Rydberg blockade on an 11-site patch of the kagome lattice, at detuning Δ = 0

11 atoms sit on a triangular grid of spacing 1 (dots are empty):
 .   1   .   .   .
   2   3   .   .
 4   .   5   .   6
   7   8   9  10
 .  11   .   .   .
A radius of 1.3 blockades 14 pairs: 1–2, 1–3, 2–3, 2–4, 3–5, 4–7, 5–8, 5–9, 6–10, 7–8, 7–11, 8–9, 8–11, 9–10. No such pair may be doubly excited. In units of half the Rabi frequency, H = −Σ σˣᵢ − Δk on the allowed configurations, where k counts excited atoms and Δ = 0. Bound the lowest energy E₀.

Bounds, including those on Hψ/ψ, ⟨k⟩ and the cliques' levels, are rounded outwards (lower ones down, upper ones up). Widths come from the printed bounds.

Keeping the blockade only inside the cliques {1,2,3}, {4}, {5,8,9}, {6,10}, {7,11} enlarges the space, which can only lower the energy. Each clique is then a superatom whose drive grows as √size, with lowest level −√3 > −1.733, −√2 > −1.415 and −√1 = −1, so E₀ ≥ −2×1.733 − 2×1.415 − 1 = −7.296.

Off-diagonal elements are ≤ 0, so E₀ ≥ min Hψ/ψ for any ψ > 0 (Barta). The N(k) configurations with k excitations leave at most F(k) atoms free to be excited. Take ψ = 0.67ᵏ. Then Hψ/ψ (last column) is lowest for an excited set that leaves the most free:
k | N | such a set | its free atoms | F | −k/0.67 − 0.67F ≥
0 | 1 | {} | {1…11} | 11 | −7.37
1 | 11 | {6} | {1…5,7,8,9,11} | 9 | −7.53
2 | 41 | {1,4} | {5,6,8,9,10,11} | 6 | −7.01
3 | 61 | {1,4,6} | {5,8,9,11} | 4 | −7.16
4 | 32 | {1,4,5,11} | {6,10} | 2 | −7.32
5 | 4 | {1,4,5,6,11} | {} | 0 | −7.47
So this ψ gives E₀ ≥ −7.53. From above, ψ = 0.6ᵏ weights the rows by N×0.36ᵏ ≈ 1, 3.96, 5.31, 2.85, 0.537, 0.0242. The unrounded weights give ⟨k⟩ ≥ 1.856, so E₀ ≤ −(2/0.6)⟨k⟩ ≤ −6.18.

Now let ψ be any function of k. Barta gives E₀ ≥ −7.21 if every ratio r(k) = ψ(k+1)/ψ(k) has F(k)r(k) ≤ 7.21 − k/r(k−1). Rounding each down:
  r(0) = 7.21/11 → 0.655
  r(1) = (7.21 − 1/0.655)/9 → 0.631
  r(2) = (7.21 − 2/0.631)/6 → 0.673
  r(3) = (7.21 − 3/0.673)/4 → 0.688
  r(4) = (7.21 − 4/0.688)/2 → 0.698
and finally 7.21 − 5/0.698 ≈ 0.047 ≥ 0. This is a tridiagonal eigenproblem with squared off-diagonals (k+1)F(k) = 11, 18, 18, 16, 10. Rayleigh's upper bound replaces F(k) by its mean (k+1)N(k+1)/N(k), giving 11, 2²×41/11 ≈ 14.9, 3²×61/41 ≈ 13.4, 4²×32/61 ≈ 8.39, 5²×4/32 ≈ 3.13.

Or each excited atom brings its own factor:
atoms | neighbours | factor | true occupation ≈
6 | 6: {10} | 0.71 | 0.33
1 | 1: {2,3} | 0.61 | 0.27
4 | 4: {2,7} | 0.87 | 0.32
10 | 10: {6,9} | 0.71 | 0.14
11 | 11: {7,8} | 0.79 | 0.31
2 | 2: {1,3,4} | 0.49 | 0.08
3 | 3: {1,2,5} | 0.61 | 0.12
5 | 5: {3,8,9} | 0.66 | 0.19
7 | 7: {4,8,11} | 0.49 | 0.08
9 | 9: {5,8,10} | 0.66 | 0.18
8 | 8: {5,7,9,11} | 0.36 | 0.06
Of the 150 configurations, none is worse than the first of these three:
  {2,5,7} excited, {6,10} free: −2/0.49 − 1/0.66 − 2×0.71 ≥ −7.017
  {2,6,7,9} excited, none free: −2/0.49 − 1/0.71 − 1/0.66 ≥ −7.006
  {2,5,7,10} excited, none free: −2/0.49 − 1/0.66 − 1/0.71 ≥ −7.006
So E₀ ≥ −7.017, against −7.53 with one factor.

Barta's and Rayleigh's bounds, each optimized separately, with parameters counted after symmetry and widths relative to the 6.3365 that driving provably gains:
  ψ(k), from the two tridiagonal eigenvalues (5 parameters): [−7.2069, −6.2006], 16%
  a factor per excited atom (11 parameters): [−6.9722, −6.3198], 10%
  × a function of k (15 parameters): [−6.7225, −6.3242], 6.3%
  × a factor per free atom (23 parameters): [−6.3937, −6.3359], 0.91%
  × pair factors at distance 2 in the blockade graph (31 parameters): [−6.3836, −6.3360], 0.75%
  eigenvector (all 150 configurations): [−6.3366, −6.3365]

Eigenvectors also give E₀ ≥ −5.8461 at Δ = −0.25 and −6.887 at 0.25. By concavity in Δ, the ground state's ⟨k⟩ lies between 4(6.3365 − 5.8461) = 1.9616 and 4(6.887 − 6.3365) = 2.202.